Ground-state bootstrap of a soft mode with three components

On the whole of ℝ³, with ħ = 1, H = ½(p_x² + p_y² + p_z²) + V and
  V = −0.5(x² + y² + z²) + 0.25(x² + y² + z²)² + 0.25(x²y² + x²z² + y²z²) + 0.25(x² + y² + z²)³ − 0.25(x + y + z).
Bound the ground energy E₀ on both sides.

Bounds, including derived ones, are rounded outwards (lower ones down, upper ones up). Widths and growth factors come from the printed numbers, and keep two significant digits.

Expanded, V = 0.25x⁶ + 0.75x⁴y² + 0.75x⁴z² + 0.75x²y⁴ + 1.5x²y²z² + 0.75x²z⁴ + 0.25y⁶ + 0.75y⁴z² + 0.75y²z⁴ + 0.25z⁶ + 0.25x⁴ + 0.75x²y² + 0.75x²z² + 0.25y⁴ + 0.75y²z² + 0.25z⁴ − 0.5x² − 0.5y² − 0.5z² − 0.25x − 0.25y − 0.25z. The ground state is invariant under (y, z) → (z, y) and (x, y) → (y, x). The partial derivatives of V are
  V_x = 1.5x⁵ + 3x³y² + 3x³z² + 1.5xy⁴ + 3xy²z² + 1.5xz⁴ + x³ + 1.5xy² + 1.5xz² − x − 0.25
  V_y = 1.5x⁴y + 3x²y³ + 3x²yz² + 1.5y⁵ + 3y³z² + 1.5yz⁴ + 1.5x²y + y³ + 1.5yz² − y − 0.25
  V_z = 1.5x⁴z + 3x²y²z + 3x²z³ + 1.5y⁴z + 3y²z³ + 1.5z⁵ + 1.5x²z + 1.5y²z + z³ − z − 0.25
Stationarity, ⟨[H, O]⟩ = 0, gives
  O = xp_x: ⟨p_x²⟩ = 1.5⟨x⁶⟩ + 3⟨x⁴y²⟩ + 3⟨x⁴z²⟩ + 1.5⟨x²y⁴⟩ + 3⟨x²y²z²⟩ + 1.5⟨x²z⁴⟩ + ⟨x⁴⟩ + 1.5⟨x²y²⟩ + 1.5⟨x²z²⟩ − ⟨x²⟩ − 0.25⟨x⟩
  O = p_x: 1.5⟨x⁵⟩ + 3⟨x³y²⟩ + 3⟨x³z²⟩ + 1.5⟨xy⁴⟩ + 3⟨xy²z²⟩ + 1.5⟨xz⁴⟩ + ⟨x³⟩ + 1.5⟨xy²⟩ + 1.5⟨xz²⟩ − ⟨x⟩ − 0.25 = 0
So E₀ = ⟨ε⟩, with ε = x⁶ + 3x⁴y² + 3x⁴z² + 3x²y⁴ + 6x²y²z² + 3x²z⁴ + y⁶ + 3y⁴z² + 3y²z⁴ + z⁶ + 0.75x⁴ + 2.25x²y² + 2.25x²z² + 0.75y⁴ + 2.25y²z² + 0.75z⁴ − x² − y² − z² − 0.375x − 0.375y − 0.375z.

Every state has ⟨O†O⟩ ≥ 0, and the ground state also has ⟨O†[H, O]⟩ ≥ 0, as O cannot lower its energy.

Give weight 1 to x, y and z and weight 3 to each momentum. Both conditions, for all O up to a total weight, and stationarity, for products of two such O, form a semidefinite program in the moments. Its least and greatest ⟨H⟩ bound E₀, and its duals are checked exactly. The width between the bounds is relative to the zero-point energy, E₀ − min V ≈ 2.16.

constraints | free moments | lower | upper | width | seconds
⟨V⟩ with position moments only | 22 | −0.4648 | none | — | 0.03
weight 3, without ⟨O†[H, O]⟩ ≥ 0 | 21 | 1.650 | none | — | 0.05
weight 3 (23 operators) | 28 | 1.650 | 2.22 | 0.26 | 0.1
weight 4 (47 operators) | 62 | 1.672 | 1.6989 | 0.012 | 1
weight 5 (86 operators) | 114 | 1.69270 | 1.69385 | 5.3×10⁻⁴ | 5
weight 6 (150 operators) | 183 | 1.693482 | 1.6935093 | 1.3×10⁻⁵ | 39

Trial states give E₀ ≤ 1.734 (Hartree product) and E₀ ≤ 1.693503 (24 oscillator states a variable). The bootstrap's upper bound passes the first at weight 4.

With constraints left out at weight 4, each bound's distance from the opposite end of the best interval, [1.693482, 1.693503], grows by the factor in brackets:

restriction | lower | upper
momenta appear in no product | 1.652 (×1.9) | 2.21 (×95)
no O above weight 3 mixes variables | 1.651 (×2.0) | 2.20 (×93)
⟨O†O⟩ only without momenta | 0.10 (×74) | 2.46 (×140)
⟨O†[H, O]⟩ ≥ 0 only to weight 3, stationarity kept | 1.660 (×1.6) | 1.6992 (×1.1)
⟨O†O⟩ only to weight 3 | 1.650 (×2.0) | 2.19 (×92)

The same constraints bound other means. The further columns are uncertified.

mean of | certified at weight 4 | a loose optimum at weight 3, without ⟨O†[H, O]⟩ ≥ 0 | Hartree product state
x | [0.0720, 0.0799] | 0.077 | 0.071
x² | [0.2721, 0.2797] | 0.28 | 0.27
xy | [0.0021, 0.0070] | 0.0050 | 0.0050
x⁴ | [0.206, 0.223] | 0.23 | 0.19
p_x² | [0.943, 0.962] | 0.93 | 0.97

The covariance of x and y is in [−0.0043, 0.0019], which leaves its sign open. O = y − z − 0.02xy + 0.02xz − 0.03y² + 0.03z² − 0.06x²y + 0.06x²z has zero mean, ⟨O[H, O]⟩ ≤ 0.9589 and ⟨O²⟩ ≥ 0.5115, so E₁ − E₀ ≤ 1.875 (diagonalization gives 1.797). The harmonic approximation min V + ½Σω, with min V ≈ −0.465 and ω ≈ 0.56, 0.56, 2.21, gives 1.2, which is provably too low.